Second-order bounds on the C10–C11 π bond order in biphenylene

Biphenylene, C₁₂H₈, has the SMILES c1ccc2c(c1)-c1ccccc1-2, whose order numbers its heavy atoms. It is held planar, with these (y, z) in Å and their images under y → −y and z → −z: C1 (0.70, 3.12), C3 (−1.45, 1.92), C4 (−0.71, 0.75). Hydrogens lie on the outer bisectors, with C–H = 1.09 Å. Ĥ is the Coulomb Hamiltonian of 8 of its 12 valence π electrons (72 electrons in all are frozen) in 9 orbitals: π₃² π₄² π₅² π₆² of Hartree–Fock (RHF) in 6-31G, and the lowest 5 of the 6 virtual π combinations closest to the STO-3G space. Its rounded integrals define a finite-basis problem, not the continuum one. Energies are in Eh, with totals counted from E(RHF) = −458.842 Eh. The Fock levels are π₃ −0.383, π₄ −0.364, π₅ −0.327, π₆ −0.265, π₇ 0.158, π₈ 0.191, π₉ 0.276, π₁₀ 0.283 and π₁₁ 0.411. Percentages are uncertified weights of vectors in excitations i → a of the RHF determinant (only the largest are listed).

ψ is the lowest of 1368 ¹Ag states (in D₂h), and A is the C10–C11 π bond order, ½(u†v + v†u) summed over spin, for their atomic p_x orbitals u and v, averaged over its D₂h images. Operators are projected on these states. Atomic orbitals are the valence STO-3G functions, projected on all valence π orbitals, inactive ones included, and Löwdin-orthogonalized. Enclose ⟨A⟩ in ψ with a width quadratic in the error of the trial states φ: configuration interaction truncated by excitation rank. A sharp floor under the second level may be used. Bounds are rounded outwards. Widths are taken from the printed bounds; other table entries, intermediate steps and diagnostics use unrounded values.

As exceptions, shares of the width and ratios quoted in the text come from the printed numbers. The bound s on the sine of φ's angle to ψ is rounded up.

The one-electron matrix of A has the rounded eigenvalues −0.125, −0.124 (×2), −0.071, 0, 0.021, 0.08, 0.124, 0.125, and the frozen electrons add 0.293. Filling the unrounded ones from either end with 4 pairs gives A₋ = −0.6 ≤ A ≤ A₊ = 1. The second ¹Ag level (41% π₄ → π₇), rounded down, is β = 0.218. A verified Cholesky factorization of Ĥ − β plus a rank-one term proves that only ψ lies below it (this step needs the whole matrix, and is not timed below). Let E and a be the means in φ, r = (Ĥ − E)φ, σ = ‖r‖ and f = (A − a)φ. By Temple and Eckart, the sine of φ's angle to ψ is at most s = σ/√(σ² + (β − E)²).

For x ⊥ φ, subtracting [Ĥ, |x⟩⟨φ| − |φ⟩⟨x|] from A leaves ⟨A⟩ unchanged since ψ is an eigenstate (the hypervirial theorem). In φ, the mean becomes a′ = a − 2⟨r, x⟩ and the spread ρ = ‖f − Kx‖, where K is Ĥ − E projected off φ. Splitting ψ along and across φ then puts ⟨A⟩ between a′ ∓ 2sρ + s²(A∓ − a′ ∓ 2σ‖x‖), and solving Kx ≈ f removes the term linear in s.

CISDTQ5 has E = −0.0770 and σ = 0.01583, so s = 0.01583/√(0.01583² + 0.2950²) ≈ 0.0536. It has a = 0.57977, ‖f‖ = 0.2397 and ⟨r, f⟩ = −3.71×10⁻⁷. On f, K has mean 0.39162 and root mean square 0.43856, so the best multiple is x = (0.39162/0.43856²) f = 2.04 f, with ρ = 0.2397×√(1 − (0.39162/0.43856)²) ≈ 0.108. With x minimizing ρ among m vectors f, Kf, …:
m | ms | ρ | ‖x‖ | a′ | 2sρ | lower | upper
0 | – | 0.240 | 0 | 0.57977 | 0.0257 | 0.550 | 0.607
1 | 7 | 0.108 | 0.488 | 0.57977 | 0.0116 | 0.564 | 0.593
2 | 13 | 0.0432 | 0.669 | 0.57942 | 0.00463 | 0.571 | 0.586
4 | 20 | 0.0135 | 0.714 | 0.57976 | 0.00144 | 0.5748 | 0.5825
8 | 28 | 0.00139 | 0.722 | 0.57973 | 0.000150 | 0.5761 | 0.5812
16 | 40 | 8.72×10⁻⁶ | 0.722 | 0.57972 | 9.35×10⁻⁷ | 0.5762 | 0.5810

At m = 8 the bounds are 0.57973 − 0.000150 − 0.00287×(1.180 + 0.023) and 0.57973 + 0.000150 + 0.00287×(0.420 + 0.023). The two terms in ρ are then 5.9% of the width, against 90% at m = 0. The last x is 24% π₄ → π₇, 22% π₆ → π₁₀ and 21% π₃ → π₈, and its largest contributions to a′ − a are −9.9×10⁻⁶ (π₃ π₄² π₅² π₆ → π₇ π₈² π₉ π₁₀²), −5.5×10⁻⁶ (π₄² π₅² π₆² → π₇² π₈² π₁₀²) and −4.3×10⁻⁶ (π₃² π₄ π₅² π₆ → π₇ π₈² π₉² π₁₀).

Diagonalization gives 0.579699, from which these errors are counted. Each row uses the first m within 15% of its best width, and the last column divides its width by 0.0116, the distance from RHF's 0.5913 to the uncertified true 0.5797 (A₋ or A₊ marks a bound no better than that):
φ | dimension | σ | s | error of a | of the last a′ | width at m = 0 | m used | lower | upper | relative width
RHF | 1 | 0.244 | 0.746 | 0.012 | 0.015 | 1.4 | 0 | −0.4 | A₊ | 120
CISD | 66 | 0.0901 | 0.298 | 0.0025 | 0.0012 | 0.43 | 4 | 0.45 | 0.64 | 16
CISDT | 276 | 0.0826 | 0.274 | 0.0018 | 0.0010 | 0.39 | 4 | 0.47 | 0.63 | 14
CISDTQ | 717 | 0.0200 | 0.0676 | 0.00014 | 3.8×10⁻⁵ | 0.073 | 8 | 0.5740 | 0.5820 | 0.69
CISDTQ5 | 1116 | 0.0158 | 0.0536 | 7.3×10⁻⁵ | 2.5×10⁻⁵ | 0.057 | 8 | 0.5761 | 0.5812 | 0.44
CISDTQ56 | 1322 | 0.00226 | 0.00767 | 2.0×10⁻⁶ | 3.5×10⁻⁷ | 0.0076 | 16 | 0.579629 | 0.579725 | 0.0083

For RHF the commutator gains less than 15%. From CISD to CISDTQ56, s falls 39-fold, the plain width 57-fold and the corrected one 2000-fold. The RHF value, 0.5913376, is first excluded by CISDTQ, and CISDTQ56 proves that correlation in this space lowers ⟨A⟩ by 0.011612 to 0.011709. Of the uncertified shift, −0.0116, changes of occupation (chiefly π₄ −0.047, π₅ −0.055, π₆ −0.071, π₇ +0.067 and π₈ +0.057) supply −0.0136. The other 0.0020 is off-diagonal, A_pq times the density matrix, with its largest terms from π₅–π₉ (2×0.0782×0.0101 ≈ 0.0016), π₆–π₁₀ (2×0.0726×0.00334 ≈ 0.00048) and π₄–π₁₁ (2×0.0428×0.00542 ≈ 0.00046).